N-representability conditions beyond T1 and T2: three Ti–Cl σ bonds of TiCl₄ with its Ti–Cl2, Ti–Cl3, Ti–Cl4 and Ti–Cl5 bonds stretched to 4.45 Å

TiCl₄, tetrahedral at the metal, with its Ti–Cl2, Ti–Cl3, Ti–Cl4 and Ti–Cl5 bonds stretched from 2.25 to 4.45 Å. We keep 6 electrons in 6 atom-centred combinations of RHF/def2-SVP orbitals, and freeze the other 84. They are 1 = sd(Ti→Cl3), 2 = p(Cl3→Ti), 3 = sd(Ti→Cl4), 4 = p(Cl4→Ti), 5 = sd(Ti→Cl5), 6 = p(Cl5→Ti).

H = Σ h_pq E_pq + ½ Σ (pq|rs)(E_pq E_rs − δ_qr E_ps), where E_pq = a_p†a_q + b_p†b_q, and a and b annihilate up and down electrons. Our bounds are for this finite model, defined by these rounded integrals, with h_pq = h_qp, (pq|rs) = (qp|rs) = (rs|pq) and all others zero. Repulsion integrals under 2 were replaced by their mean field. All energies are in millihartree.
h11 = −1503, h22 = −1115, h33 = −1503, h44 = −1115, h55 = −1503, h66 = −1115, h12 = −9, h13 = 91, h14 = −12, h15 = 91, h16 = −12, h23 = −12, h24 = 2, h25 = −12, h26 = 2, h34 = −9, h35 = 91, h36 = −12, h45 = −12, h46 = 2, h56 = −9
(11|11) = 495, (11|22) = 136, (11|33) = 451, (11|44) = 124, (11|55) = 451, (11|66) = 124, (22|22) = 509, (22|33) = 124, (22|44) = 76, (22|55) = 124, (22|66) = 76, (33|33) = 495, (33|44) = 136, (33|55) = 451, (33|66) = 124, (44|44) = 509, (44|55) = 124, (44|66) = 76, (55|55) = 495, (55|66) = 136, (66|66) = 509
(13|13) = 27, (15|15) = 27, (35|35) = 27
(11|13) = −60, (11|14) = 2, (11|15) = −60, (11|16) = 2, (11|23) = 3, (11|25) = 3, (11|34) = −3, (11|35) = −53, (11|36) = 2, (11|45) = 2, (11|56) = −3, (22|23) = 2, (22|25) = 2, (22|35) = −2, (33|12) = −3, (33|13) = −60, (33|14) = 3, (33|15) = −53, (33|16) = 2, (33|23) = 2, (33|25) = 2, (33|35) = −60, (33|36) = 2, (33|45) = 3, (33|56) = −3, (44|14) = 2, (44|15) = −2, (44|45) = 2, (55|12) = −3, (55|13) = −53, (55|14) = 2, (55|15) = −60, (55|16) = 3, (55|23) = 2, (55|25) = 2, (55|34) = −3, (55|35) = −60, (55|36) = 3, (55|45) = 2, (66|13) = −2, (66|16) = 2, (66|36) = 2
(13|15) = 10, (13|35) = 10, (15|35) = 10

We want a narrow window on the energy E of the lowest singlet. What should we reach for if even the three-index conditions T1 and T2 aren't enough? The variational 2-RDM (two-electron reduced density matrix) lower bound, or bootstrap, is a semidefinite program. Its unknowns are the one- and two-body moments (expectation values), and it minimizes ⟨H⟩ under conditions that the true state meets. The moments that it finds, the minimizer, need not be those of any state. They can be taken real, and averaged over spin rotations. We start with the sum rules ⟨N⟩ = 6, ⟨E_pq N⟩ = 6⟨E_pq⟩ and ⟨S²⟩ = 0, and with ⟨O†O⟩ ≥ 0 for every O that removes two electrons (the P condition), adds two (Q) or moves one (G). Once we have added the three-index conditions, we set a target for the gap. At each step we try several further conditions, and keep the cheapest that meets the target, or else the cheapest that gains at least half as much as the best.

For orbital 1, say, n1 = E11, q1 = n1 − 1, S1 is its spin, and s1 projects on single occupation. A configuration lists the number of electrons in each orbital. The upper bound comes from a trial state, here the lowest singlet eigenvector, at −5225.685. Its main configurations, with their weights rounded down, are 111111 68.7%, 021111 6.5%, 110211 6.5%, 111102 6.5%, 121101 1.7%, 111201 1.7%. Numbers are computed in floating point unless they are called proved. Proved bounds are rounded outwards. Unproved energies and gains can be off by 1 in their last digit, as we round them so that they add up. Working uses the printed numbers, an expectation value given without working uses the unrounded moments, and a 0 may be a small number rounded.

P, Q and G give −5241.437, which leaves a gap of 15.752. We show a few of the moments, rounded, in units of 10⁻³. We mostly pick ones that differ a lot from the trial state's, or that a test below depends on.
moment | meaning | trial state | minimizer
q1q3 | excess electrons in sd(Ti→Cl3) times excess electrons in sd(Ti→Cl4) | −1 | −28
q1q5 | excess electrons in sd(Ti→Cl3) times excess electrons in sd(Ti→Cl5) | −1 | −28
S1·S4 | spin correlation of sd(Ti→Cl3) and p(Cl4→Ti) | −312 | −217
S1·S6 | spin correlation of sd(Ti→Cl3) and p(Cl5→Ti) | −312 | −217
S2·S3 | spin correlation of p(Cl3→Ti) and sd(Ti→Cl4) | −312 | −217
E21 | an electron from sd(Ti→Cl3) to p(Cl3→Ti) | 299 | 345
E43 | an electron from sd(Ti→Cl4) to p(Cl4→Ti) | 299 | 345
Against the trial state, the minimizer changes the terms of H that move no electrons by −7.66. Among the others, it saves most on moving an electron from sd(Ti→Cl3) to p(Cl3→Ti) (−1.96), then an electron from sd(Ti→Cl4) to p(Cl4→Ti) (−1.96), then an electron from sd(Ti→Cl5) to p(Cl5→Ti) (−1.96).

Erdahl's T1 condition is ⟨O†O + OO†⟩ ≥ 0 for any sum O of products of three annihilators. The three-body terms cancel. T2 is like T1, but for products of a creator followed by two annihilators. The negative eigenvalues of the whole T1 matrix, over spin orbitals, add up to −1720 in those units, with most weight on products of the orbitals 124 (4%), 126 (4%), 234 (4%) and 256 (4%). Those of T2 add up to −7004, led by 2†12 (1%), 4†34 (1%), 6†56 (1%) and 1†34 (1%).

To find the numbered tests, we scan thousands of simple inequalities at the minimizer, and pick a few that it breaks, favouring short ones with a large estimated gain.

(1) X = −q1 − q3 − q5, or 3 less the electrons in sd(Ti→Cl3), sd(Ti→Cl4) and sd(Ti→Cl5), takes integer values, so X² ≥ X.
⟨X⟩ = ⟨−q1 − q3 − q5⟩ = −(−118) − (−118) − (−118) = 354
⟨X²⟩ = ⟨3 − s1 − s3 − s5 + 2 q1q3 + 2 q1q5 + 2 q3q5⟩ = 3000 − 859 − 859 − 859 + 2(−28) + 2(−28) + 2(−28) = 255
⟨½X(X − 1)⟩ = ½(255) − ½(354) = −49.5, which is impossible. The trial state gives 3.2.

T2′ extends T2 by letting each of its two squares add its own single annihilators, on any of the same orbitals, to O.
Adding all of T1, which costs 2695, leaves 12.644. Adding all of T2′ as well, which costs 30201, leaves 6.663.

Step 1. Together they give −5232.348, which leaves a gap of 6.663. We set a target of 0.4. The unit is now 10⁻⁴.
moment | meaning | trial state | minimizer
q1q3 | excess electrons in sd(Ti→Cl3) times excess electrons in sd(Ti→Cl4) | −12 | −191
q1q5 | excess electrons in sd(Ti→Cl3) times excess electrons in sd(Ti→Cl5) | −12 | −191
S1·S4 | spin correlation of sd(Ti→Cl3) and p(Cl4→Ti) | −3119 | −2787
S1·S6 | spin correlation of sd(Ti→Cl3) and p(Cl5→Ti) | −3119 | −2787
E42 | an electron from p(Cl3→Ti) to p(Cl4→Ti) | 850 | 146
Against the trial state, the minimizer changes the terms of H that move no electrons by −9.31. Among the others, it saves most on moving an electron from p(Cl3→Ti) to p(Cl4→Ti) (−0.28), then an electron from p(Cl3→Ti) to p(Cl5→Ti) (−0.28), then an electron from p(Cl4→Ti) to p(Cl5→Ti) (−0.28).

(2) X = −q1 − q3 − q5, or 3 less the electrons in sd(Ti→Cl3), sd(Ti→Cl4) and sd(Ti→Cl5), takes integer values, so X² ≥ X.
⟨X⟩ = ⟨−q1 − q3 − q5⟩ = −(−1146) − (−1146) − (−1146) = 3438
⟨X²⟩ = ⟨3 − s1 − s3 − s5 + 2 q1q3 + 2 q1q5 + 2 q3q5⟩ = 30000 − 8772 − 8772 − 8772 + 2(−191) + 2(−191) + 2(−191) = 2538
⟨½X(X − 1)⟩ = ½(2538) − ½(3438) = −450, which is impossible. The trial state gives 32.

We can ask that a few orbitals have a positive reduced density matrix, with only the electron numbers and spins that the other orbitals can complete. Its higher moments are new unknowns, shared with any other condition on those orbitals. Three-positivity is ⟨O†O⟩ ≥ 0 for every O with terms of degree one and three, with the three-body moments as new unknowns.
A condition's cost is its number of Lagrange multipliers: one for an equation or inequality, and r(r + 1)/2 for each spin block with r rows, which makes 2034 for P, Q and G. Its least eigenvalue is that of its matrix at the current minimizer, in the moments' units, with a row for each distinct product of operators. Its gain is the rise in the bound when we add it and solve again. A density matrix has a row for each allowed state. Higher moments are chosen to make the least eigenvalue as large as possible, even where kept conditions share them.
To search for good orbitals for a type and size of condition, we find its least eigenvalue on up to 20 sets, and try those where it is lowest. Other candidates may just take the orbitals of a numbered test.
condition | cost | least eigenvalue | gain
density matrix of {1,3,5} | 105 | −20 | 5.512
density matrix of {1,2,3,5} | 860 | −9.2 | 5.968
density matrix of {1,3,4,5} | 860 | −9.2 | 5.968
density matrix of {1,3,5,6} | 860 | −9.2 | 5.968
density matrices of all triples | 2100 | −20 | 5.629
three-positivity on {1,3,5,6} | 5732 | −52 | 2.428
three-positivity on {1,2,3,4,5} | 21330 | −64 | 3.512
three-positivity on {1,2,3,5,6} | 21330 | −64 | 3.512
We keep the density matrix of {1,3,5}, and the gap falls to 1.151.

Step 2.
moment | meaning | trial state | minimizer
S1·S4 | spin correlation of sd(Ti→Cl3) and p(Cl4→Ti) | −3119 | −2999
S1·S6 | spin correlation of sd(Ti→Cl3) and p(Cl5→Ti) | −3119 | −2999
S2·S3 | spin correlation of p(Cl3→Ti) and sd(Ti→Cl4) | −3119 | −2999
E21 | an electron from sd(Ti→Cl3) to p(Cl3→Ti) | 2994 | 3291
E43 | an electron from sd(Ti→Cl4) to p(Cl4→Ti) | 2994 | 3291

The Brillouin conditions are ⟨[H, E_pq]⟩ = 0, which holds in any eigenstate.
condition | cost | least eigenvalue | gain
Brillouin conditions | 15 | – | 0.060
density matrix of {1,2,3} | 105 | −0.20 | 0.003
density matrix of {1,2,3,5} | 860 | −0.53 | 0.456
density matrix of {1,3,4,5} | 860 | −0.53 | 0.456
density matrix of {1,3,5,6} | 860 | −0.53 | 0.456
three-positivity on {1,3,4,5} | 5732 | −2.4 | 0.109
three-positivity on {1,2,3,5,6} | 21330 | −7.3 | 0.413
three-positivity on {1,3,4,5,6} | 21330 | −7.3 | 0.413
We keep the density matrix of {1,2,3,5}, and the gap falls to 0.695.

Step 3.
moment | meaning | trial state | minimizer
S1·S4 | spin correlation of sd(Ti→Cl3) and p(Cl4→Ti) | −3119 | −3048
S3·S6 | spin correlation of sd(Ti→Cl4) and p(Cl5→Ti) | −3119 | −3020
S4·S5 | spin correlation of p(Cl4→Ti) and sd(Ti→Cl5) | −3119 | −3020
E43 | an electron from sd(Ti→Cl4) to p(Cl4→Ti) | 2994 | 3229
E65 | an electron from sd(Ti→Cl5) to p(Cl5→Ti) | 2994 | 3229

condition | cost | least eigenvalue | gain
density matrix of {3,4,5} | 105 | −0.45 | 0.015
density matrix of {1,3,4,5} | 860 | −0.41 | 0.378
density matrix of {1,3,5,6} | 860 | −0.41 | 0.378
density matrix of {3,4,5,6} | 860 | −0.41 | 0.144
three-positivity on {1,3,4,5} | 5732 | −2.7 | 0.109
three-positivity on {1,3,4,5,6} | 21330 | −7.1 | 0.344
three-positivity on {2,3,4,5,6} | 21330 | −4.7 | 0.089
We keep the density matrix of {1,3,4,5}, and the gap falls to 0.317.

These three additions cost 1825, and meet the target. Leaving out each addition in turn would lose 0.000, 0.378 and 0.378. So the density matrix of {1,3,5}, the costliest that the target can spare, could now be dropped, which would save 105 and leave a gap of 0.317. With our additions but without T2′, the gap would be 0.879.

For the conditions that we kept, the Lagrange multipliers write H as a constant plus terms with nonnegative expectation values (a sum-of-squares certificate, too long to print). Rounding them and the trial state, checking in exact arithmetic and rounding the result outwards proves −5226.002 ≤ E ≤ −5225.684.
Evaluating the certificate in the trial state shows where the remaining gap is, rounded so as to add up: 0.002 in P, 0.023 in Q, 0.014 in all of T1, 0.142 in all of T2′, 0.068 in the density matrix of {1,2,3,5} and 0.068 in the density matrix of {1,3,4,5}. The other conditions have under 0.001 each.